A local average in the spin-1 Ising antiferromagnet in a field on the square–hexagon–dodecagon lattice

The infinite square–hexagon–dodecagon lattice has sites A to L in each cell (x,y). The bonds are A–B, A–C, A–L(0,−1), B–D, B–K(1,−1), C–D, C–E, D–F, E–G, E–H, F–I, F–J, G–J(−1,0), G–K, H–I, H–K, I–L, J–L and their translates, where a bare letter means cell 0. Each site has a spin σ = +1, 0 or −1. The Boltzmann weight has a factor (1/2)^(σᵢσⱼ) for each bond and (5/3)^σᵢ for each site. Bound ⟨σᵢ⟩ on site D, averaged over the lattice's symmetries, in any periodic Gibbs state.

Bounds are rounded outwards (lower ones down, upper ones up), and the gaps between them come from the printed numbers.

Averaging over lattice symmetries keeps a state Gibbs. In a Gibbs state any finite set of free sites has Boltzmann probabilities given its boundary (the Dobrushin–Lanford–Ruelle equations), but the boundary's distribution is unknown. So any quantity's average lies between its least and greatest conditional mean, and terms that average to zero by symmetry may be added to it first. The tables give these conditional means, with one boundary state for each distinct row of means, and in each ⟨X⟩ is the wanted average.

Let site 0 = A be free, with the boundary 1 = B, 2 = C, 3 = L(0,−1). Take X = σ₀ and Y = (σ₁ + σ₂ + σ₃)/3. By symmetry ⟨X⟩ = ⟨Y⟩.
boundary | odds +:0:− | X | Y | X − (19/41)(X − Y) | X − (12/23)(X − Y)
+++ | 25:120:576 | −0.76422 | 1 | 0.053 | 0.15624
++0 | 25:60:144 | −119/229 | 2/3 | 848/28167 | 0.099
++− | 25:30:36 | −11/91 | 1/3 | 0.090 | 0.116
+0− | 25:15:9 | 16/49 | 0 | 0.175 | 0.156
+−− | 100:30:9 | 91/139 | −1/3 | 0.197 | 0.139
0−− | 400:60:9 | 391/469 | −2/3 | 0.138 | 0.051
−−− | 1600:120:9 | 0.92019 | −1 | 0.0303 | −0.082
X − (19/41)(X − Y) is least at ++0, so ⟨X⟩ ≥ 848/28167. X − (12/23)(X − Y) is greatest at +++, so ⟨X⟩ ≤ 0.1563.

Let sites 0 = A and 1 = B be free, with the boundary 2 = C, 3 = L(0,−1), 4 = D, 5 = K(1,−1). Take X = (σ₀ + σ₁)/2, Y = (σ₂ + σ₃ + σ₄ + σ₅)/4, V = (σ₀² + σ₁²)/2 and W = (σ₂² + σ₃² + σ₄² + σ₅²)/4. By symmetry ⟨X⟩ = ⟨Y⟩ and ⟨V⟩ = ⟨W⟩.
boundary | X | Y | V | W | X − (2/7)(X − Y) − (2/19)(V − W) | X − (8/23)(X − Y)
++++ | −0.3512 | 1 | 0.7194 | 1 | 0.0644 | 0.119
+++0 | −0.196 | 3/4 | 0.725 | 3/4 | 0.077 | 0.133
+++− | −0.053 | 1/2 | 0.774 | 1 | 0.129 | 0.1393
++00 | −0.053 | 1/2 | 0.774 | 1/2 | 0.076 | 0.1393
++0− | 0.035 | 1/4 | 0.829 | 3/4 | 0.088 | 0.110
++−− | 0.078 | 0 | 0.869 | 1 | 0.070 | 0.051
+0+0 | −0.073 | 1/2 | 0.701 | 1/2 | 0.070 | 0.126
+0+− | 56/929 | 1/4 | 0.723 | 3/4 | 0.117 | 0.126
+000 | 56/929 | 1/4 | 0.723 | 1/4 | 0.065 | 0.126
+00− | 0.152 | 0 | 0.771 | 1/2 | 0.080 | 0.099
+0−− | 0.19894 | −1/4 | 0.81272 | 3/4 | 0.06407 | 0.043
+−+− | 0.205 | 0 | 0.706 | 1 | 0.177 | 0.134
+−00 | 0.205 | 0 | 0.706 | 1/2 | 0.125 | 0.134
+−0− | 0.321 | −1/4 | 0.733 | 3/4 | 0.160 | 0.122
+−−− | 0.385 | −1/2 | 0.771 | 1 | 0.156 | 0.077
0000 | 0.205 | 0 | 0.706 | 0 | 0.072 | 0.134
000− | 0.321 | −1/4 | 0.733 | 1/4 | 0.107 | 0.122
00−− | 0.3846 | −1/2 | 0.7709 | 1/2 | 0.103 | 0.077
0−0− | 0.478 | −1/2 | 0.741 | 1/2 | 0.173 | 0.138
0−−− | 0.575 | −3/4 | 0.774 | 3/4 | 0.194 | 0.114
−−−− | 0.703 | −1 | 0.809 | 1 | 0.237 | 0.111
X − (2/7)(X − Y) − (2/19)(V − W) is least at +0−−, so ⟨X⟩ ≥ 0.0640. X − (8/23)(X − Y) is greatest at +++− and ++00, so ⟨X⟩ ≤ 0.1393.

Using every such identity gives a linear program for the boundary states' probabilities. Each row below adds one set of free sites, which replaces any that it contains. Gaps are relative to |⟨σᵢ⟩|, which is 0.102 at the last row's midpoint.
region added | unknowns | ⟨σᵢ⟩ ≥ | ⟨σᵢ⟩ ≤ | gap | time
each single site | 27 | 0.062 | 0.145 | 81% | <0.01 s
A, B | 45 | 0.076 | 0.133 | 56% | <0.01 s
A, C | 90 | 0.078 | 0.130 | 51% | 0.02 s
L(0,−1), A | 135 | 0.079 | 0.130 | 50% | 0.03 s
A, B, C | 126 | 0.082 | 0.122 | 39% | 0.03 s
K(1,−1), A, B | 324 | 0.084 | 0.120 | 35% | 0.1 s
A, B, C, D | 270 | 0.084 | 0.120 | 35% | 0.07 s
A, B, C, D, E | 243 | 0.091 | 0.114 | 23% | 0.3 s
J(0,−1), L(0,−1), G(1,−1), K(1,−1), A, B | 381 | 0.091 | 0.113 | 22% | 1 s

In row 7, the range is [−0.049, 0.344] from one region and its own symmetries alone, [0.079, 0.122] with identities between single sites and [0.084, 0.120] with those between pairs. The largest shifts, in total variation, that each neighbour alone can cause in a site's distribution sum to as much as 3×0.445 ≈ 1.34, so Dobrushin's criterion does not apply. With the weight (1/2)^(σᵢσⱼ) changed to w^(σᵢσⱼ), row 7 gives [0.004, 0.050] at w = 1/5, [0.022, 0.078] at w = 1/3, [0.163, 0.173] at w = 2/3 and [0.223, 0.226] at w = 4/5.